Band bottom of a tetragonal array of quantum dots with space group P4/mbm

A particle in the infinite continuum has H = −∇²/(4π²) + V. The cell is spanned by perpendicular vectors of lengths 1, 1 and 1.5. With centres in fractional coordinates, V = −10 in balls of radius 0.15 centred at (0.2, 0.7, 0.2), (0.2, 0.7, 0.8), (0.3, 0.2, 0.2), (0.3, 0.2, 0.8), (0.7, 0.8, 0.2), (0.7, 0.8, 0.8), (0.8, 0.3, 0.2) and (0.8, 0.3, 0.8); and V = 0 elsewhere. Bound its least energy E₀.

Bounds are rounded outwards (lower ones down, upper ones up), and each term in a sum's upper bound is rounded up. Percentage widths come from the printed numbers.

The balls fill f = 8×(4π/3)×0.15³/1.5 ≈ 0.07540 of the cell. So ⟨V⟩ ≈ −0.754, its variance is σ² ≈ 6.971, and −10 ≤ E₀ ≤ −0.75. Wave vectors are listed in the reciprocal basis, so exp(2πi G·r) is periodic for integers G = (h, j, l), and |G|² = h² + j² + (4/9)l². The ground state is periodic, and every wave but the constant has kinetic energy t = |G|² ≥ 4/9. Temple's bound fails, since 4/9 − 10 doesn't exceed ⟨V⟩. Capping all those t at 4/9 lowers H to 4/9 + V minus 4/9 times the projector on the constant. So E is a lower bound if 4/9 + V − E is positive, with harmonic mean at least 4/9. At E = −9.6 that mean is 1/(0.0754/(4/9 − 0.4) + 0.9246/(4/9 + 9.6)) ≈ 0.559.

The Fourier coefficients are V(G) = V f F S, where F = 3(sin x − x cos x)/x³ at x = 2π|G| × radius, and S is the mean of exp(−2πi G·r) over the centres. Let w sum |V(G)|² over a set of equivalent G, so that by Parseval the w total σ². Among the first shells, it vanishes for (1, 0, 0), (1, 0, 1) and (1, 0, 2). Off the constant, H ≥ t − 10, so by the Schur complement any E below −86/9 with Σ w/(t − 10 − E) ≤ ⟨V⟩ − E is a lower bound. Try E = −9.58, with F and w calculated from unrounded values:

G | count | t | x | F | S | w | w/(t − 0.42) ≤
(0, 0, 1) | 2 | 4/9 | 0.63 | 0.961 | 0.309 | 0.10028 | 4.103
(0, 0, 2) | 2 | 16/9 | 1.26 | 0.851 | −0.809 | 0.5386 | 0.397
(1, 1, 0) | 4 | 2 | 1.33 | 0.833 | −0.095 | 0.0144 | 0.010
(1, 1, 1) | 8 | 22/9 | 1.47 | 0.799 | −0.030 | 0.00253 | 0.002
(1, 1, 2) | 8 | 34/9 | 1.83 | 0.702 | 0.077 | 0.0134 | 0.004

The remaining 6.302, or 90% of σ², has t ≥ 4 and adds at most 1.761. The total, 6.277, is under ⟨V⟩ − E ≥ 8.826, so E₀ ≥ −9.58, which beats −9.6.

In real space, cut out a ball of radius 0.254 around each dot, with a free (Neumann) wall, which can only lower the energy. These don't overlap, and H ≥ 0 between them. At E = −4.55 the radial solution sin(qr)/r has q ≈ 14.6682, no node, and u′/u ≈ −17.349 at r = 0.15. The outer solution, with decay rate 13.4025 and no slope at the wall, has the lower value −17.353 there. Joined, they make a positive u with Hu ≥ Eu, so E₀ ≥ −4.55, which is better than −9.58.

Now keep all waves below t = Λ, and write [g] for a function's matrix in them. Schur's bound subtracts ([V²] − [V]²)/(Λ − 10 − E) from [V]. Capping the kinetic energy at Λ replaces [V] by [1/(Λ + V − E)]⁻¹ − Λ + E, since a positive g is at least [1/g]⁻¹. Either way, E is a lower bound if t plus that matrix has no eigenvalue below E.

waves | Λ | Ritz (upper) | Schur | capped | width/(⟨V⟩ − E₀) | time
1 | 4/9 | −0.75 | −10.29 | −9.60 | 257% | 6 ms
17 | 2 | −1.13 | −9.73 | −8.24 | 206% | 8 ms
45 | 4 | −1.76 | −9.26 | −6.74 | 145% | 11 ms
145 | 76/9 | −3.21 | −6.95 | −5.12 | 55% | 49 ms
375 | 16 | −3.96 | −4.97 | −4.56 | 17% | 0.3 s
1009 | 265/9 | −4.20 | −4.42 | −4.38 | 5.2% | 3.0 s

So −4.38 ≤ E₀ ≤ −4.20. The table's percentages take ⟨V⟩ − E₀ as 3.446. From 145 waves on, the width falls about as Λ^−1.9. The Ritz state has kinetic energy 3.5, and 77% of its weight in the balls, which fill 7.5%.

Second-order perturbation theory has Σw/t ≈ 0.226 + 0.303 + 0.007 + 0.001 + 0.004, plus at most 1.576. Its energy, in [−2.88, −1.29], is provably too high.

At other strengths:

V scaled by | ⟨V⟩ | capped, one wave | E₀ from 375 waves
−1 | 0.75 | 0.03 | [0.233, 0.251]
0.25 | −0.19 | −2.10 | [−0.321, −0.305]
1 | −0.75 | −9.60 | [−4.56, −3.96]
4 | −3.02 | −39.59 | [−33.2, −29.6]